Magnetization steps of spins 1 on a 10-site fragment of the face-centred cubic lattice

All 10 sites have spin s = 1. H = Σ J Sᵢ·Sⱼ over 19 bonds:
J = 1 on the path 1–2–…–5, the path 6–7–…–10, 1–6, 1–7, 2–6, 2–7, 2–8, 3–8, 3–9, 4–9, 4–10, 5–9, 5–10
Bound the lowest energy E(S) of each total spin. With M the total Sᶻ, which M are provably the ground state's in H − hM?

Bounds on E(S) are rounded outwards (lower ones down, upper ones up), and the largest ε is rounded up. Gaps, steps and percentages come from the printed numbers.

The polarized state has E(10) = 19×1 = 19. A magnon Σ uᵢS⁻ᵢ lowers this by ε if εuᵢ = Σⱼ J sⱼ(uᵢ − uⱼ). Here Σⱼ J sⱼ is 3 on {1,5,6,10}, 5 on {2,9} and 4 on {3,4,7,8}, which leads to ε(ε − 4)³(ε − 5)(ε − 6)(ε² − 6ε + 3)(ε² − 9ε + 16) = 0. The largest ε is the top root of ε² − 9ε + 16, just under 6.5616. With each spin split into 2s spins 1/2, magnons are bosons whose hard cores and SᶻSᶻ repulsion (J > 0) only raise the energy, so E(10 − k) ≥ 19 − 6.5616k, and ε is the saturation field.

For S = 2, split H − M into solvable pieces, whose minima add up to a lower bound. S(A) sums the spins on the sites A, and a ⊗ b → c gives the sizes of two spins and of their sum. M′ is a piece's own M:
  S₃·S₈ − M′ is least at 1 ⊗ 1 → 0: −2 − 1×0 = −2
  S₃·S(2,4,9) is least at 1 ⊗ 3 → 2: −4; likewise S₈·S(2,7,9)
  0.5 S(1,2,6,7)² − M′ is least at spin 0: 0.5×0 − 1×0 = 0; likewise S(4,5,9,10)²
The pieces' fields total 1 on every site. Subtract the squares' s(s+1) terms, 8. The sum is −2 − 2×4 − 8 = −18, so at M = S, E(S) ≥ −18 + S.

A moment bound minimizes ⟨H⟩ requiring only ⟨O†O⟩ ≥ 0 for spin polynomials O of a given degree (at degree 3, scalars and vectors on connected sites), and that S² acts as S(S+1) in the moments used. From degree 2 it also uses two facts about a sector's lowest state: ⟨[H, Sᵢ·Sⱼ×Sₖ]⟩ = 0, and ⟨[O, [H, O]]⟩ ≥ 0 for O = Σ c Sᵢ·Sⱼ. At S = 2 the sizes are 17 (<0.1 s), 290 (0.2 s) and 1443 (2 s) moments. Certified bounds on E(S), with the pieces retuned for each S:
S | multiplets | magnons ≥ | pieces ≥ | degree 1 ≥ | degree 2 ≥ | degree 3 ≥ | trial ≤
9 | 9 | 12.438 | 11.833 | 3.384 | 12.313 | 12.438 | 12.439
8 | 45 | 5.876 | 5.000 | −2.001 | 6.438 | 6.589 | 6.595
7 | 155 | −0.685 | −0.500 | −6.238 | 1.319 | 1.487 | 1.503
6 | 405 | −7.247 | −5.500 | −9.889 | −3.079 | −3.033 | −3.029
5 | 837 | −13.808 | −9.563 | −12.955 | −6.465 | −6.218 | −6.157
4 | 1398 | −20.370 | −12.549 | −15.423 | −9.237 | −9.078 | −9.043
3 | 1890 | −26.932 | −14.500 | −17.254 | −11.423 | −11.169 | −11.101
2 | 2025 | −33.493 | −16.000 | −17.977 | −12.969 | −12.900 | −12.892
1 | 1585 | −40.055 | −17.000 | −17.667 | −13.285 | −13.018 | −12.907
0 | 603 | −46.616 | −17.000 | −16.667 | −13.157 | −12.993 | −12.981

Relative to the spectrum's width, about 19 + 12.981 = 31.981, the worst gaps to the trial energies are 105% for magnons (at S = 0), 13% for pieces (at S = 1), 28% for degree 1 (at S = 9), 1.2% for degree 2 (at S = 1) and 0.35% for degree 3 (at S = 1).

M = S is lowest wherever its trial energy − hS is below the lower bound − hS′ of every other spin S′. That proves these steps below saturation:
  M = 2 between h = −12.892 + 13.018 = 0.126 and −11.169 + 12.892 = 1.723
  M = 3 between h = −11.101 + 12.9 = 1.799 and −9.078 + 11.101 = 2.023
  M = 4 between h = −9.043 + 11.169 = 2.126 and −6.218 + 9.043 = 2.825
  M = 5 between h = −6.157 + 9.078 = 2.921 and −3.033 + 6.157 = 3.124
  M = 6 between h = −3.029 + 6.218 = 3.189 and 1.487 + 3.029 = 4.516
  M = 7 between h = 1.503 + 3.033 = 4.536 and 6.589 − 1.503 = 5.086
  M = 8 between h = 6.595 − 1.487 = 5.108 and 12.438 − 6.595 = 5.843
  M = 9 between h = 12.439 − 6.589 = 5.85 and 19 − 12.439 = 6.561
The widest of these, at 1/5 of the full M, spans 24% of the saturation field. The table leaves M = 0 and 1 undecided.